Testing eleven moments of four fermion modes

The c are fermion operators, and n = c†c. Does any state have these means?
  (a) ⟨n₁⟩ = 0.3, ⟨n₂⟩ = 0.3, ⟨n₃⟩ = 0.85, ⟨n₄⟩ = 0.55, ⟨n₁n₂⟩ = 0.05, ⟨n₁n₄⟩ = 0.05, ⟨n₃n₄⟩ = 0.45, ⟨c†₁c₄⟩ = 0.25, ⟨n₁c†₃c₄⟩ = 0.1, ⟨n₂c†₁c₄⟩ = −0.05, ⟨n₂c†₃c₄⟩ = −0.1
  (b) ⟨n₁⟩ = 0.85, ⟨n₂⟩ = 0.05, ⟨n₃⟩ = 0.1, ⟨n₄⟩ = 0.9, ⟨n₁n₂⟩ = 0.05, ⟨n₁n₄⟩ = 0.8, ⟨n₃n₄⟩ = 0.05, ⟨c†₁c₄⟩ = −0.05, ⟨n₁c†₃c₄⟩ = 0, ⟨n₂c†₁c₄⟩ = 0.05, ⟨n₂c†₃c₄⟩ = −0.05
  (c) ⟨n₁⟩ = 0.4, ⟨n₂⟩ = 0.1, ⟨n₃⟩ = 0.8, ⟨n₄⟩ = 0.8, ⟨n₁n₂⟩ = 0.04, ⟨n₁n₄⟩ = 0.06, ⟨n₃n₄⟩ = 0.64, ⟨c†₁c₄⟩ = 0.4, ⟨n₁c†₃c₄⟩ = −0.2, ⟨n₂c†₁c₄⟩ = 0, ⟨n₂c†₃c₄⟩ = 0
  (d) ⟨n₁⟩ = 0.96, ⟨n₂⟩ = 0.2, ⟨n₃⟩ = 0.2, ⟨n₄⟩ = 0.84, ⟨n₁n₂⟩ = 0.16, ⟨n₁n₄⟩ = 0.64, ⟨n₃n₄⟩ = 0, ⟨c†₁c₄⟩ = 0, ⟨n₁c†₃c₄⟩ = 0.12, ⟨n₂c†₁c₄⟩ = 0, ⟨n₂c†₃c₄⟩ = −0.2

(a) For A = x₁·n₁ + x₂·c†₁c₄ + x₃·n₂ + x₄·c†₄c₃ with real x, every state has ⟨A†A⟩ = xᵀMx ≥ 0 (the G condition). Here Mᵢⱼ is the real part of ⟨Oᵢ†Oⱼ⟩, for the operators O in A. The given means are real, so the adjoint of each operator has the same mean:
  M₁₁ = ⟨n₁⟩; M₁₂ = ⟨c†₁c₄⟩; M₁₃ = ⟨n₁n₂⟩; M₁₄ = ⟨n₁c†₃c₄⟩
  M₂₂ = ⟨n₄⟩ − ⟨n₁n₄⟩; M₂₃ = ⟨n₂c†₁c₄⟩; M₂₄ = 0
  M₃₃ = ⟨n₂⟩; M₃₄ = ⟨n₂c†₃c₄⟩
  M₄₄ = ⟨n₃⟩ − ⟨n₃n₄⟩
With the given numbers, M = [[0.3, 0.25, 0.05, 0.1], [0.25, 0.5, −0.05, 0], [0.05, −0.05, 0.3, −0.1], [0.1, 0, −0.1, 0.4]]. No principal 2 × 2 minor is negative. Completing squares,
  20xᵀMx = (1/2)(x₁ − x₃ + 4x₄)² + (1/10)(5x₁ + 10x₂ − x₃)² + (1/3)(3x₁ + 2x₃)² + (61/15)x₃².

No square has a negative coefficient, which proves nothing by itself. But the means are those of |1100⟩ − 2|1010⟩ − |1001⟩ − 2|0110⟩ + |0101⟩ + 3|0011⟩ (created in the order of the modes), of squared norm 20.

(b) With the given numbers, M = [[0.85, −0.05, 0.05, 0], [−0.05, 0.1, 0.05, 0], [0.05, 0.05, 0.05, −0.05], [0, 0, −0.05, 0.05]]. Completing squares,
  20xᵀMx = (−x₃ + x₄)² + (1/2)(−x₁ + 2x₂ + x₃)² + (3/22)(11x₁ + x₃)² − (7/11)x₃².

The squared forms are independent, so a negative coefficient makes xᵀMx negative for some x, and no state has these means. For example, A = −2n₂ + c†₁c₄ − c†₄c₃ demands 4⟨n₂⟩ + ⟨n₃⟩ + ⟨n₄⟩ − ⟨n₁n₄⟩ − ⟨n₃n₄⟩ − 4⟨n₂c†₁c₄⟩ + 4⟨n₂c†₃c₄⟩ ≥ 0, but 4·0.05 + 0.1 + 0.9 − 0.8 − 0.05 − 4·0.05 + 4·(−0.05) = −0.05.

(c) With the given numbers, M = [[0.4, 0.4, 0.04, −0.2], [0.4, 0.74, 0, 0], [0.04, 0, 0.1, 0], [−0.2, 0, 0, 0.16]]. Completing squares,
  50xᵀMx = (1/2)(−5x₁ + 4x₄)² + (1/5)(2x₁ + 5x₃)² + (1/37)(20x₁ + 37x₂)² − (1521/370)x₁².

No state has these means: A = 2n₁ − n₂ − c†₁c₄ + 2c†₄c₃ demands 4⟨n₁⟩ + ⟨n₂⟩ + 4⟨n₃⟩ + ⟨n₄⟩ − 4⟨c†₁c₄⟩ − 4⟨n₁n₂⟩ − ⟨n₁n₄⟩ − 4⟨n₃n₄⟩ + 8⟨n₁c†₃c₄⟩ + 2⟨n₂c†₁c₄⟩ − 4⟨n₂c†₃c₄⟩ ≥ 0, but 4·0.4 + 0.1 + 4·0.8 + 0.8 − 4·0.4 − 4·0.04 − 0.06 − 4·0.64 + 8·(−0.2) = −0.28.

(d) With the given numbers, M = [[0.96, 0, 0.16, 0.12], [0, 0.2, 0, 0], [0.16, 0, 0.2, −0.2], [0.12, 0, −0.2, 0.2]]. Completing squares,
  25xᵀMx = 5x₂² + (1/5)(4x₁ + 5x₃ − 5x₄)² + (1/520)(104x₁ + 35x₄)² − (245/104)x₄².

No state has these means: A = n₁ − 2n₂ − 2c†₄c₃ demands ⟨n₁⟩ + 4⟨n₂⟩ + 4⟨n₃⟩ − 4⟨n₁n₂⟩ − 4⟨n₃n₄⟩ − 4⟨n₁c†₃c₄⟩ + 8⟨n₂c†₃c₄⟩ ≥ 0, but 0.96 + 4·0.2 + 4·0.2 − 4·0.16 − 4·0.12 + 8·(−0.2) = −0.16.